Ising model on the 1/5-depleted square lattice, with J₁, J₁′, W and h

The infinite 1/5-depleted square lattice consists of the integer points (x, y) with x + 2y not divisible by 5, with metric R² = x² + y². Each site has a spin σ = ±1, and H = Σ J σᵢσⱼ + Σ W σᵢσⱼσₖ − Σ h σᵢ, counting each pair once, with couplings labelled by symmetry class. W acts on every image of the right triangle (1,0), (2,0), (1,1) (1 per site).

class | R² | example | pairs per site
1 | 1 | (1,0) to (2,0) | 1
1′ | 1 | (0,1) to (1,1) | 1/2

Bound the ground-state energy per site, E₀, for (J₁, J₁′, W, h) = (3, −1, 1, 8), (3, 1, −1, 3) and (−3, 1, 1, 3).

With spatial averages M = ⟨σ⟩, C = ⟨σᵢσⱼ⟩ and T = ⟨σᵢσⱼσₖ⟩, the energy per site is E = J₁C₁ + (1/2)J₁′C₁′ + WT − hM. An inequality that holds in every state of a small cluster can be averaged over all the cluster's symmetry images. That makes it a linear constraint on these moments in any configuration, periodic or not. Below, a, b, c, … are the values on a cluster's sites, in order, and brackets give the classes of their pairs. Each step adds a constraint that the last optimum violates, and minimizes E again. The steps were picked from a wider search, with the final certificate known.

For (3, −1, 1, 8), E = −8M + 3C₁ − (1/2)C₁′ + T. Term by term, E ≥ −25/2 at the moments (M, C₁, C₁′, T) = (1, −1, 1, −1).
On the pair a (1,0), b (2,0) [in class 1], L₁ = ⟨(1−a)(1−b)⟩ = 1 − 2M + C₁ ≥ 0. It was −2 at the last optimum; now linear programming gives E ≥ −13/2 at (1, 1, 1, −1).
On the right triangle a (1,0), b (2,0), c (1,1) [ab in class 1; abc in T], ⟨(1−a)(1+b)(1−c) + (1+a)(1−b)(1−c)⟩ = 2 − 2M − 2C₁ + 2T, so L₂ = 1 − M − C₁ + T ≥ 0. It was −2; now E ≥ −31/6 at (1/3, −1/3, 1, −1).
On the square a (1,0), b (2,0), c (1,1), d (2,1), add these lines, whose means follow the arrows:
  ab + ac + bd + cd → 4C₁
  2(abc + abd + acd + bcd) → 8T
Over 2⁴ states the least sum is −4, so L₃ = 1 + C₁ + 2T ≥ 0. It was −4/3; now E ≥ −5 at (1/2, 0, 1, −1/2).
The certificate is E + 5 = (29/8)L₁ + (3/4)L₂ + (1/8)L₃ + (1/2)(1 − C₁′), in which no term is negative. From above, a search of periodic cells suggests σ = −1 only where 3x + y ≡ 2, 3 mod 10 (8-site cell). Per cell 4 of 8 and 0 of 4 pairs are antiparallel, which matches the optimum, so E₀ = −5.
Relative to the ordering energy (a uniformly random configuration’s energy minus this one’s), 5, the gap went 150%, 30%, 3.3%, 0, and dropping one constraint reopens it to 130% (L₁), 30% (L₂) or 3.3% (L₃). For general couplings the multipliers are (2J₁ − W + 3h)/8 on L₁, (W + h − 2J₁)/4 on L₂, (2J₁ + 3W − h)/8 on L₃ and −J₁′/2 on (1 − C₁′). Varying W alone, the proof holds for 2/3 ≤ W ≤ 30. Below 2/3 the structure is beaten by σ = +1 everywhere, with moments (1, 1, 1, 1). Above 30 it is beaten by σ = −1 everywhere, with moments (−1, 1, 1, −1).

For (3, 1, −1, 3), E = −3M + 3C₁ + (1/2)C₁′ − T. With L₁ to L₃, E ≥ −9/2 at (0, −1, −1, 1).
On the sites of L₂, ⟨(1−a)(1−b)(1−c) + (1+a)(1+b)(1−c)⟩ = 2 − 2M + 2C₁ − 2T, so L₄ = 1 − M + C₁ − T ≥ 0. It was −1; now E ≥ −7/2 at (0, −1, −1, 0).
The certificate is E + 7/2 = L₁ + L₄ + (1 + C₁) + (1/2)(1 + C₁′). Take σ = −1 only where x + y ≡ 0 mod 2 (8-site cell). Per cell 8 of 8 and 4 of 4 pairs are antiparallel, which matches the optimum, so E₀ = −7/2.
Relative to the ordering energy, 7/2, the gap went 29%, 0, and dropping one constraint reopens it to 19% (L₁) or 29% (L₄). The simpler choice of σ = −1 only where 2x − y ≡ 1, 4 mod 5 (4-site cell) has moments (0, −1, 1, 0), so the certificate's nonzero term is 1 + C₁′ = 2, and it lies (1/2)·2 = 1 above the lower bound.

For (−3, 1, 1, 3), E = −3M − 3C₁ + (1/2)C₁′ + T. With L₁ to L₄, E ≥ −11/2 at (1, 1, −1, 1).
On (0,1), (1,1) [in class 1′], L₅ = ⟨(1−a)(1−b)⟩ = 1 − 2M + C₁′ ≥ 0. It was −2; now E ≥ −9/2 at (1, 1, 1, 1).
The certificate is E + 9/2 = L₂ + (1/2)L₅ + (1 − M) + 2(1 − C₁). Take σ = +1 everywhere. Per cell 0 of 4 and 0 of 2 pairs are antiparallel, which matches the optimum, so E₀ = −9/2.
Relative to the ordering energy, 9/2, the gap went 22%, 0, and dropping one constraint reopens it to 44% (L₂) or 22% (L₅). As C₁′ = 1 + L₅ − 2(1 − M), and C₁′ ≤ 1 always, any configuration within ε of E₀ has 1 − 2ε ≤ C₁′ ≤ 1.

The searches whose results were kept took 0.4 s.